Four bosons in a tilted box with a barrier, in one dimension

Four bosons (ħ = m = 1) move in the continuum between hard walls at x = ±8, in the potential v(x) = 0.5x + 0.5χ[−0.25, 0.25], where χ is 1 on its interval and 0 elsewhere. They have the Rydberg-dressed repulsion w(r) = 1/[1 + r⁶]. E is the lowest level, and E′ the second level.

Bounds, including those on one-particle levels, are rounded outwards (lower ones down, upper ones up). Gaps come from the printed numbers.

The lowest one-particle levels are:
orbital | free wavenumber | energy to first order in v | certified at least
1 | (1/16)π | 0.019 + 0.031 | −2.831
2 | (1/8)π | 0.077 + 0.0001 | −1.957
3 | (3/16)π | 0.173 + 0.031 | −1.240
4 | (1/4)π | 0.308 + 0.0004 | −0.604
5 | (5/16)π | 0.482 + 0.031 | −0.001
Dropping w gives E ≥ −4 × 2.831 = −11.324.

A preliminary trial state gives E ≤ −8.23. Bazley's inequality w ≥ P[P(w + c)⁻¹P]⁻¹P − c holds for any projection P and shift c > 0. If P keeps the orbital products with energy under the cutoff −8.23 + 6c, all others stay at or above −8.23, and a finite matrix gives the bound. Projected singly, the pairs in the orbitals (1,1,1,1), even or odd under exchange, would trade means for harmonic means:
pair | number | ⟨w⟩ | 1/⟨1/(w + 0.2)⟩ − 0.2
(1,1) even | 6 | 0.694 | 0.426
First order is about −11.324 + 6 × 0.694 ≈ −7.160. The cutoff −7.03 keeps 20 states and gives −8.472. The best trial state's main configurations in the first eight orbitals have these uncertified weights.
orbitals | energy | in that matrix's lowest state | in the best trial state
(1,1,1,2) | −3 × 2.831 − 1.957 = −10.450 | 0.4090 | 0.4014
(1,1,1,1) | −4 × 2.831 = −11.324 | 0.2951 | 0.2788
(1,1,1,3) | −3 × 2.831 − 1.240 = −9.733 | 0.2180 | 0.2288
(1,1,2,3) | −2 × 2.831 − 1.957 − 1.240 = −8.859 | 0.0433 | 0.0453
(1,2,2,2) | −2.831 − 3 × 1.957 = −8.702 | 0.0270 | 0.0289
(1,1,2,2) | −2 × 2.831 − 2 × 1.957 = −9.576 | 0.0011 | 0.0017
(1,1,3,5) | −2 × 2.831 − 1.240 − 0.001 = −6.903 | left out | 0.0015
all others | – | 0.0065 | 0.0136

Rayleigh–Ritz gives upper bounds, and gaps are relative to w's effect, 3.09.
c | cutoff | states | lower | upper | gap | time
0.2 | −7.03 | 20 | −8.48 | −8.20 | 9.1% | 30 ms
0.5 | −5.23 | 54 | −8.293 | −8.230 | 2.0% | 40 ms
1 | −2.23 | 209 | −8.253 | −8.235 | 0.58% | 60 ms
2 | 3.77 | 1378 | −8.2441 | −8.2359 | 0.27% | 1.2 s
So −8.2441 ≤ E ≤ −8.2359. The trial state has ⟨Σw⟩ ≈ 2.11 and largest natural occupations 3.639, 0.300, 0.053, 0.006.

The same method encloses the other states.
state | bound without w | main orbitals and weight | lower | upper | minus E
second level | −10.450 | (1,1,1,1), 26% | −7.6761 | −7.6684 | [0.5598, 0.5757]
third level | −9.733 | (1,1,2,2), 31% | −7.181 | −7.170 | [1.0549, 1.0741]

Other repulsions give:
w | E | E′ − E
0.1/[1 + r⁶] | [−10.91639, −10.91623] | [0.82027, 0.82063]
0.25/[1 + r⁶] | [−10.3442, −10.3428] | [0.7396, 0.7421]
0.5/[1 + r⁶] | [−9.5086, −9.5043] | [0.6389, 0.6470]
1.5/[1 + r⁶] | [−7.352, −7.322] | [0.504, 0.563]